Density-matrix conditions for a 10-site piece of the triangular lattice in the attractive Hubbard model

The sites, with one orbital each, lie on a triangular grid:

   1
     2   3
   4   5   6   7
 8   9      10

The 15 nearest-neighbour bonds are 1–2–3, 4–5–6–7, 8–9, 2–4, 2–5, 3–5, 3–6, 4–8, 4–9, 5–9, 6–10 and 7–10. The Hamiltonian is H = −t Σ hᵢⱼ + Σ εᵢnᵢ + U Σ nᵢ↑nᵢ↓, where hᵢⱼ = Σσ (c†ᵢσ cⱼσ + h.c.) hops along a bond. Here t = 1 and U = −4, so energies are in units of t. The site energy εᵢ is −3 on site 6, and 0 elsewhere.

We bound E₀, the lowest energy of this finite lattice model with nine electrons and any spin, by minimizing ⟨H⟩ under conditions that every two-electron density matrix obeys. The dual solutions are verified in interval arithmetic.

Bounds are rounded outwards (lower ones down, upper ones up, after a tiny safety margin that can shift even round values). Gaps, gains and their percentages come from the printed numbers.

The one-electron levels are −4.429, −2.885, −1.353, −0.567, 0.124, 0.601, 0.798, 1, 1.789 and 1.922, so nine free electrons leave an open shell, with one in the orbital at 0.124. The best determinant found gives E₀ ≤ −28.468 and a Lanczos vector of spin 1/2 over 52,920 determinants gives E₀ ≤ −29.533, a correlation energy of 1.065.

Averaged over spin rotations and the symmetry (7↔10), the one- and two-electron density matrices have 1883 distinct entries, which fix ⟨H⟩ and are tied by ⟨Σnᵢ⟩ = 9 and ⟨c†c(Σnᵢ − 9)⟩ = 0. Condition D asks for ⟨A†A⟩ ≥ 0 for every combination A of products cc, which gives blocks of 55 singlet and 45 triplet pairs. Alone, it lets all 36 electron pairs take the ground state of two electrons with the one-body terms divided by 8. That energy is at least −4.7798 for a singlet and −0.9143 for a triplet, so E₀ ≥ 36×(−4.7798) = −172.0728. This puts 9.00 electrons in one orbital.

Q does the same for c†c†, and G for c†c less a constant, with 100 charge and 100 spin operators. T1 and T2 ask for ⟨A†A + AA†⟩ ≥ 0 with A made of ccc or of c†cc, in which three-electron terms cancel. Here their terms lie on at most two sites or on one of the 25 connected triples. Symmetry splits the blocks further.

conditions | largest block | seconds | E₀ ≥ | gap/correlation energy
DQ | 46 | 3.3 | −147.954 | 11119%
DG | 82 | 5.3 | −30.717 | 111%
DQG | 82 | 4.6 | −30.610 | 101%
DQG + T1 | 118 | 6.1 | −30.559 | 96%
DQG + T2 terms within a bond | 90 | 4.7 | −30.608 | 101%
DQG + T2 terms on any two sites | 228 | 7.7 | −30.484 | 89%
DQG + T1 + T2 | 363 | 22 | −30.387 | 80%

The optima found violate the missing conditions by these lowest eigenvalues, for A with a unit vector of coefficients over distinct products of spin orbitals.

optimum | Q (singlet, triplet) | G (charge, spin) | T1 (spin ½, 3/2) | T2 (spin ½, 3/2)
D | −3.5, −3.5 | −0.042, −31 | −3.5, −3.5 | −31, −31
DQ | imposed | −3.5, −3.5 | −0.48, −0.46 | −3.5, −3.5
DG | −0.085, −0.013 | imposed | −0.051, −0.013 | −0.069, −0.034
DQG | imposed | imposed | −0.052, −0.0064 | −0.043, −0.027
DQG + T1 | imposed | imposed | imposed | −0.029, −0.021

A most violated T2 operator at the DQG optimum has 4%, 69% and 27% of its weight on one, two and three sites. Of the 0.223 that T1 and T2 gain together, T1 alone brings 23% and T2 within bonds 1%. Taking one block out of DQG lowers its unrounded bound by 117.168 for G's spin block, 0.090 for Q's singlets, 0.049 for G's charge block, 0.039 for D's singlets and 0.003 for D's triplets, and by under 0.001 for Q's triplets. Some of the uncertified optimal moments compare with the symmetry-averaged trial state's as follows.

moment | DQ | DQG | all five | trial state
⟨n₁⟩ | 0.962 | 1.038 | 1.083 | 1.298
⟨n₂⟩ | 0.841 | 0.967 | 0.956 | 0.874
⟨n₃⟩ | 0.907 | 0.598 | 0.585 | 0.446
⟨n₄⟩ | 0.827 | 0.627 | 0.616 | 0.598
⟨n₅⟩ | 0.814 | 0.617 | 0.599 | 0.629
⟨n₁↑n₁↓⟩ | 3.845 | 0.467 | 0.489 | 0.534
⟨n₂↑n₂↓⟩ | 3.348 | 0.359 | 0.342 | 0.267
⟨n₃↑n₃↓⟩ | 3.618 | 0.215 | 0.202 | 0.093
⟨n₄↑n₄↓⟩ | 3.295 | 0.197 | 0.179 | 0.154
⟨n₅↑n₅↓⟩ | 3.238 | 0.198 | 0.176 | 0.145
⟨h₁₂⟩ | 0.114 | 0.936 | 0.918 | 1.147
⟨h₂₃⟩ | 0.115 | 0.844 | 0.851 | 0.740
⟨h₂₄⟩ | 0.118 | 0.571 | 0.562 | 0.515
⟨h₂₅⟩ | 0.108 | 0.803 | 0.822 | 0.785
⟨h₃₅⟩ | 0.104 | 0.730 | 0.728 | 0.807
⟨S₁·S₂⟩ | −0.006 | −0.052 | −0.055 | −0.067
⟨S₂·S₃⟩ | −0.006 | −0.046 | −0.051 | −0.032
⟨S₂·S₄⟩ | −0.006 | −0.023 | −0.026 | −0.019
⟨S₂·S₅⟩ | −0.005 | −0.042 | −0.048 | −0.037
natural occupation 4 | 0.987 | 1.530 | 1.506 | 1.685
natural occupation 5 | 0.979 | 0.917 | 0.960 | 0.968
natural occupation 6 | 0.884 | 0.307 | 0.308 | 0.306

As the electron number N varies, the first three rungs give these lower bounds.

N | best determinant | trial spin | E₀ ≤ | DQ | DG | DQG | last gap/correlation energy
5 | −20.239 | 1/2 | −20.761 | −45.892 | −21.244 | −21.234 | 91%
6 | −23.201 | 0 | −24.016 | −65.424 | −24.135 | −24.125 | 13%
7 | −24.444 | 1/2 | −25.288 | −88.961 | −26.358 | −26.309 | 121%
8 | −27.255 | 0 | −28.311 | −116.485 | −28.632 | −28.546 | 22%
9 | −28.468 | 1/2 | −29.533 | −147.954 | −30.717 | −30.610 | 101%
10 | −31.105 | 0 | −32.306 | −183.001 | −32.697 | −32.579 | 23%
11 | −32.159 | 1/2 | −33.122 | −154.180 | −34.516 | −34.318 | 124%